Hydrogen at the focus of a hard half spheroid

Let r₁ and r₂ be the distances from z = −2 and z = 2 on the axis. An electron is kept to r₁ + r₂ < 6 and z > 0, with ψ = 0 on the boundary and H = −½∇² − 1/r₂, in atomic units. Enclose E, the lowest level with L_z = 0, in the 3D continuum.

Bounds are rounded outwards (lower ones down, upper ones up), as are the least and greatest ratios before they are added. Gaps come from the printed numbers.

Removing the wall gives E ≥ −1/2. The ball of radius 1 about the nucleus fits inside, so a local-energy bound in it gives E ≤ 2.374. The ball of radius 3 contains the cavity, so a local-energy bound in it gives E ≥ −0.4240.

With ξ, η = (r₁ ± r₂)/4 and ψ = f(ξ)g(η), 2r₁r₂(H − ε)ψ/ψ = α(ξ) + β(η), where
  αf = (1 − ξ²)f″ − 2ξf′ − (8εξ² + 4ξ)f,
  βg = (η² − 1)g″ + 2ηg′ + (8εη² − 4η)g.
For positive f and g that vanish at the wall, min α + min β ≥ 0 proves E ≥ ε, and max α + max β ≤ 0 proves E ≤ ε, since (H − ε)ψ/ψ then has one sign (Barta). Put ξ = 1 + ½t in f and η = 1 − t in g, with derivatives in t from now on. When a quotient's numerator and denominator are expanded in t^j(1 − t)^(n − j), it is a weighted mean of the ratios of their coefficients.

At ε = 0.21:
  αf = −(4t + t²)f″ − (4 + 2t)f′ − (5.68 + 3.68t + 0.42t²)f, and a finite α needs f″(1) = −(6/5)f′(1),
  f = (1 − t)(25 − 11t + t²) = 25 − 36t + 12t² − t³,
  α = (2 − 5.52t + 12.3t² + 0.94t³ − 0.42t⁴)/(25 − 11t + t²),
  with ratios 2/25 ≈ 0.0800, 2.48/89 ≈ 0.0279, 7.74/118 ≈ 0.0656, 16.98/69 ≈ 0.2461, 9.3/15 ≈ 0.6200.
  βg = −(2t − t²)g″ − (2 − 2t)g′ − (2.32 − 0.64t − 1.68t²)g, and a finite β needs g″(1) = 0,
  g = (1 − t)(32 − 5t − t² + 2t³ − t⁴ + t⁵) = 32 − 37t + 4t² + 3t³ − 3t⁴ + 2t⁵ − t⁶,
  β = (−0.24 + 0.08t − 9.12t² + 56.32t³ − 88.08t⁴ + 42.4t⁵ − 1.04t⁶ + 1.68t⁷)/(32 − 5t − t² + 2t³ − t⁴ + t⁵),
  with ratios −0.24/32 ≈ −0.0075, −1.6/219 ≈ −0.0073, −13.68/641 ≈ −0.0213, 3.52/1042 ≈ 0.0034, 39.2/1017 ≈ 0.0385, 21.04/597 ≈ 0.0352, −2/196 ≈ −0.0102, 2/28 ≈ 0.0714.
Since 0.027 − 0.022 > 0, E ≥ 0.21.

At ε = 0.24:
  αf = −(4t + t²)f″ − (4 + 2t)f′ − (5.92 + 3.92t + 0.48t²)f,
  f = (1 − t)(258 − 111t + 6t² + 2t³) = 258 − 369t + 117t² − 4t³ − 2t⁴,
  α = (−51.36 − 12.24t + 59.76t² − 22.08t³ − 10.72t⁴ − 0.96t⁵)/(258 − 111t + 6t² + 2t³),
  with ratios −51.36/258 ≈ −0.1991, −269.04/1179 ≈ −0.2282, −502.8/2142 ≈ −0.2347, −429.84/1934 ≈ −0.2223, −181.36/868 ≈ −0.2089, −37.6/155 ≈ −0.2426.
  βg = −(2t − t²)g″ − (2 − 2t)g′ − (2.08 − 0.16t − 1.92t²)g,
  g = (1 − t)(18 − 2t − t² + t⁴) = 18 − 20t + t² + t³ + t⁴ − t⁵,
  β = (2.56 − 0.96t + 16.32t² − 44t³ + 26t⁴ + 0.16t⁵ + 1.92t⁶)/(18 − 2t − t² + t⁴),
  with ratios 2.56/18 ≈ 0.1422, 14.4/106 ≈ 0.1358, 49.92/259 ≈ 0.1927, 62.88/336 ≈ 0.1871, 20.72/245 ≈ 0.0846, −4/96 ≈ −0.0417, 2/16 ≈ 0.1250.
Since −0.199 + 0.193 < 0, E ≤ 0.24.

Polynomials fitted to flatten α and β do better, and are checked exactly. Numerical solutions guide the fits and each ε. The ranges are taken at ε ≈ E, and gaps are relative to the rise 0.726 above the free level. Degree 2 gave no enclosure.
degree | range of α | range of β | lower | upper | relative gap | seconds
3 | 0.14 | 0.94 | 0.13 | 0.43 | 0.41 | 0.1
4 | 0.017 | 0.23 | 0.202 | 0.253 | 0.070 | 0.1
6 | 2.0e-6 | 0.011 | 0.2247 | 0.2271 | 0.0033 | 0.1
8 | 5.0e-8 | 4.6e-4 | 0.225805 | 0.225901 | 1.3e-4 | 0.1
11 | 9.6e-12 | 3.4e-6 | 0.22585215 | 0.22585286 | 9.8e-7 | 0.2
15 | 3.7e-15 | 4.3e-9 | 0.22585249968 | 0.22585250056 | 1.2e-9 | 0.2
α and β approach the separation constants −0.07538 and 0.07538 (uncertified).

Scaling the wall and both foci together:
focus's z | lower | upper
1.4 | 1.32550 | 1.32551
1.8 | 0.46049 | 0.46050
2 | 0.22585 | 0.22586
2.8 | −0.21989 | −0.21988